Building the Kantorovich potential of three electrons on 8 sites of a face-centred cubic lattice

A finite lattice model has three electrons, at most one per site. With coordinates in units of 1/√2, the sites are A (0,0,0), B (1,1,0), C (0,1,1), D (2,1,1), E (1,2,1), F (1,1,2), G (0,2,2), H (0,1,3). The Coulomb pair energy 60/r is rounded to w = 60, 42, 35, 30, 27 at squared distances r² = 1, 2, 3, 4, 5. The mean occupations are ρ = A 0.2, B 0.4, C 0.7, D 0.7, E 0.3, F 0.3, G 0.2, H 0.2. A plan is a mixture of configurations (lists of occupied sites) with these means, and V is the least mean repulsion of any plan. No quantum state with these occupations has less.

The pair energies are
   B  C  D  E  F  G  H
A 60 60 35 35 35 30 27
B    60 60 60 42 35 27
C       42 60 60 60 42
D          60 60 35 30
E             60 60 35
F                60 60
G                   60

Given any potential u on the sites, call a configuration's repulsion minus its sum of u its net energy. If c is the lowest of the 56 net energies, averaging gives V ≥ c + Σ u_i ρ_i. Start from the Fermi–Amaldi potential, 2/3 of Σ_{j≠i} w_ij ρ_j, rounded: u = A 82, B 93, C 81, D 73, E 101, F 100, G 90, H 71. The lowest is AEH, with c = 97 − 82 − 101 − 71 = −157, so V ≥ −157 + 253.9 = 96.9.

If every lowest configuration has at most k electrons in a set S, but ρ(S) > k, raising u on S by δ gains δ(ρ(S) − k), until a fuller configuration ties. Each step scans many sets for an S with a large gain. It lists the configurations that are lowest, then one that ties with them soonest and its present net energy. A site written twice counts double, and is raised by 2δ.
1. S = C has ρ = 0.7 but gets none from AEH. BCH has 1 there, at 129 − 93 − 81 − 71 = −116, so δ = 41. Now u = (82, 93, 122, 73, 101, 100, 90, 71), c = −157, V ≥ 125.6.
2. S = BDE has ρ = 1.4 but gets 1 from AEH, BCH, CEH. BEH has 2 there, at 122 − 93 − 101 − 71 = −143, so δ = 14. Now u = (82, 107, 122, 87, 115, 100, 90, 71), c = −171, V ≥ 131.2.
3. S = DFG has ρ = 1.2 but gets none from AEH, BCH, BEH, CEH. AEF has 1 there, at 130 − 82 − 115 − 100 = −167, so δ = 4. Now u = (82, 107, 122, 91, 115, 104, 94, 71), c = −171, V ≥ 136.
4. S = ABCDE has ρ = 2.3 but gets 2 from AEF, AEH, BCF, BCH, BEH, CEH. CDE has 3 there, at 162 − 122 − 91 − 115 = −166, so δ = 5. Now u = (87, 112, 127, 96, 120, 104, 94, 71), c = −181, V ≥ 137.5.
5. S = ABD has ρ = 1.3 but gets at most 1 from AEF, AEH, BCF, BCH, BEH, CDE, CEH. ADG has 2 there, at 100 − 87 − 96 − 94 = −177, so δ = 4. Now u = (91, 116, 127, 100, 120, 104, 94, 71), c = −185, V ≥ 138.7.
6. S = BD has ρ = 1.1 but gets at most 1 from ADG, AEF, AEH, BCF, BCH, BEH, CDE. BCD has 2 there, at 162 − 116 − 127 − 100 = −181, so δ = 4. Now u = (91, 120, 127, 104, 120, 104, 94, 71), c = −189, V ≥ 139.1.
7. S = DFH has ρ = 1.2 but gets 1 from ADG, BCD, BCF, BCH, BEH, CDE. CDH has 2 there, at 114 − 127 − 104 − 71 = −188, so δ = 1. Now u = (91, 120, 127, 105, 120, 105, 94, 72), c = −190, V ≥ 139.3.
8. S = ABDDEFFH has ρ = 3.1 but gets at most 3 from ADG, BCD, BCF, BCH, BEH, CDE, CDH. ADE has 4 there, at 130 − 91 − 105 − 120 = −186, so δ = 4. Now u = (95, 124, 127, 113, 124, 113, 94, 76), c = −202, V ≥ 139.7.
9. S = BDDEFFGH has ρ = 3.1 but gets 3 from ADE, ADG, AEF, BCD, BCF, BEH, CDE, CDH. BDG has 4 there, at 130 − 124 − 113 − 94 = −201, so δ = 1. Now u = (95, 125, 127, 115, 125, 115, 95, 77), c = −205, V ≥ 139.8.

The lowest configurations can now be mixed into ρ, and such a plan attains the bound:
probability | configuration | repulsion | sum of u
0.2 | BCF | 60 + 42 + 60 = 162 | 367
0.2 | CDE | 42 + 60 + 60 = 162 | 367
0.2 | CDH | 42 + 42 + 30 = 114 | 319
0.1 | ADG | 35 + 30 + 35 = 100 | 305
0.1 | AEF | 35 + 35 + 60 = 130 | 335
0.1 | BCD | 60 + 60 + 42 = 162 | 367
0.1 | BDG | 60 + 35 + 35 = 130 | 335
Hence V = 0.2·162 + 0.2·162 + 0.2·114 + 0.1·100 + 0.1·130 + 0.1·162 + 0.1·130 = 139.8, which is 50.64 below the mean field, Σ_{i<j} w_ij ρ_i ρ_j = 190.44. Relative to that 50.64, the gap was 85% initially, 17% after step 2, 2.2% after step 5, 0.99% after step 7 and 0.20% after step 8.